Is there a complete gap above band 1 of an oblique lattice with plane group p2?

An atom in the infinite continuum has H = −∇² + V with

V = 3 cos y + 2 cos(x + y).

The coordinates are the phases bᵢ·r of the cell's reciprocal basis, so ∇² = ∂x² + 0.5∂x∂y + 2∂y², with energies in units of ħ²b₁²/2m. Reciprocal vectors G = (h, j) have integer entries, and |G|² = h² + 0.5hj + 2j². Bound Δ = min E₂(k) − max E₁(k), over the whole Brillouin zone of the primitive cell. Γ is the point k = 0.

Bounds are rounded outwards (lower ones down, upper ones up), and squared distances are rounded up. Percentages and bounds on Δ come from the printed numbers, unless marked “before rounding” or “by slope”.

Term by term, V ≥ v = −(3×1 + 2×1) = −5. Treated as separate oscillators (uncertified), the wells give Δ ≈ 1.4.

well at (in units of π) | per primitive cell | V | curvatures κ | quanta √(2κ) | lowest level
(0, 1) | 1 | −5.00 | 0.966, 12.0 | 1.39, 4.90 | −1.86

Symmetry and time reversal leave 1/2 of the zone, a polygon with corners (4/31, −16/31), (−4/31, 16/31), (19/31, −14/31), (12/31, 14/31) and (12/31, −17/31), where |k|² ≤ 20/31. Plane waves up to a cutoff give upper bounds. On the rest H(k) ≥ d(G) = (|G| − |k|max)² − 5. If every d exceeds −0.9, subtracting Σ V|G⟩⟨G|V/(d + 0.9) over them (Schur) gives a lower matrix, whose levels below −0.9 are lower bounds at every k. Where a coarse search puts the edges, the two matrices give:

G² up to | waves | least d | E₁ at (1/2, −1/2) | E₂ at (1/2, 0)
5 | 13 | (√7 − 0.803)² − 5 ≈ −1.6 | ≤ −1.754, no lower bound | ≤ −0.887, no lower bound
10 | 27 | (√12.5 − 0.803)² − 5 ≈ 2.5 | [−2.171, −2.109] | [−1.181, −1.122]
20.5 | 51 | (√22.5 − 0.803)² − 5 ≈ 10.5 | [−2.13261, −2.13160] | [−1.14175, −1.14146]
41 | 97 | (√45 − 0.803)² − 5 ≈ 29.9 | [−2.132184, −2.132181] | [−1.141625, −1.141623]

With 97 waves, the symmetry points and corners show that Δ ≤ −1.141 + 2.133 = 0.992:

k | levels for V = 0 | E₁ | E₂
Γ | 0, 1 (×2) | [−2.161, −2.160] | [−0.960, −0.959]
(1/2, 0) | 1/4 (×2) | [−2.142, −2.141] | [−1.142, −1.141]
(0, 1/2) | 1/2 (×2) | [−2.150, −2.149] | [−0.956, −0.955]
(1/2, −1/2) | 5/8 (×2) | [−2.133, −2.132] | [−1.125, −1.124]
(4/31, −16/31) | 16/31 (×2) | [−2.147, −2.146] | [−0.990, −0.989]
(19/31, −14/31) | 20/31 (×3) | [−2.135, −2.134] | [−1.109, −1.108]

In between, use that H(k) − |k|² is affine in k. Cut the domain into six cells and freeze the lowest state of each centre. Its energy is at least E₁ and convex in k, so the corners prove E₁ ≤ −1.723:

corners | top Ritz value there
(0, 0), (−4/31, 16/31), (12/31, 14/31) | −1.934, −2.051, −1.995
(4/31, −16/31), (0, 0), (8/31, −1/31) | −1.922, −2.093, −2.082
(4/31, −16/31), (19/31, −14/31), (8/31, −1/31) | −2.017, −2.032, −1.975
(4/31, −16/31), (19/31, −14/31), (12/31, −17/31) | −2.081, −2.057, −2.130
(8/31, −1/31), (0, 0), (12/31, 14/31) | −2.095, −2.066, −1.883
(8/31, −1/31), (19/31, −14/31), (12/31, 14/31) | −2.119, −1.753, −1.723

For E₂, cut the domain afresh, and in each cell add to the lower matrix a large multiple of the projector on the centre's lowest state. That has rank one, so the least eigenvalue μ is still at most E₂. For any point c, μ − |k − c|² is concave in k, so its least value at the corners bounds the whole cell. With rounded entries this gives E₂ ≥ −1.578:

corners | μ there | c | squared distance to c | least difference
(0, 0), (−4/31, 16/31), (12/31, 14/31) | −0.962, −1.048, −1.155 | (0.24, 0.3) | 0.274, 0.190, 0.079 | −1.238
(4/31, −16/31), (0, 0), (8/31, −1/31) | −1.007, −0.989, −1.073 | (0.2, −0.24) | 0.168, 0.132, 0.096 | −1.175
(4/31, −16/31), (19/31, −14/31), (8/31, −1/31) | −1.003, −1.205, −1.098 | (0.48, −0.3) | 0.255, 0.054, 0.163 | −1.261
(4/31, −16/31), (19/31, −14/31), (12/31, −17/31) | −1.039, −1.155, −1.110 | (0.48, −0.47) | 0.136, 0.020, 0.025 | −1.175
(8/31, −1/31), (0, 0), (12/31, 14/31) | −1.077, −0.977, −1.112 | (0.33, 0.23) | 0.153, 0.253, 0.108 | −1.230
(8/31, −1/31), (19/31, −14/31), (12/31, 14/31) | −1.092, −1.217, −1.143 | (0.51, −0.02) | 0.066, 0.361, 0.431 | −1.578

Conversely, E₁ ≥ −2.132184 at (1/2, −1/2) and E₂ ≤ −1.141623 at (1/2, 0), so Δ ≤ 0.990561. The slack is the distance to that, as a share of its size. Now bisect the worst cell repeatedly, each half keeping its parent's bound if that is better. Here the corner values and distances aren't rounded. For comparison, the last column uses only that √(E + 5) has slope at most 1 in k, with at least as many cells.

cells | max E₁ ≤ | min E₂ ≥ | Δ ≥ | slack | time | Δ ≥, by slope
3 + 3 | −1.284 | −1.618 | −0.334 | 134% | 27 ms | −5.794
6 + 6 | −1.723 | −1.576 | 0.147 | 85% | 83 ms | −3.736
24 + 24 | −2.075 | −1.170 | 0.905 | 8.6% | 0.4 s | −0.778
100 + 100 | −2.1261 | −1.1418 | 0.9843 | 0.63% | 1.6 s | 0.179
400 + 100 | −2.13217 | −1.14178 | 0.99039 | 0.017% | 2.8 s | 0.628

So 0.99039 ≤ Δ ≤ 0.990561, and the gap is complete. Before rounding, the cutoff's uncertainty in the two levels behind the upper bound makes up 1.4% of this interval. Discarding the cells whose bounds rule them out puts the maximum within 0.083 of (1/2, −1/2), up to symmetry. The oscillator estimate is about 1.4 times the gap.

The same proof at other depths gives:

V scaled by | max E₁ | min E₂ | Δ
0.25 | [0.176, 0.177] | [0.146, 0.151] | [−0.031, −0.025]
0.5 | [−0.517, −0.515] | [−0.138, −0.133] | [0.377, 0.384]
0.75 | [−1.295, −1.294] | [−0.575, −0.574] | [0.719, 0.721]
1 | [−2.132184, −2.13217] | [−1.14178, −1.141623] | [0.99039, 0.990561]

The gap opens between 0.25 and 0.5 times this depth.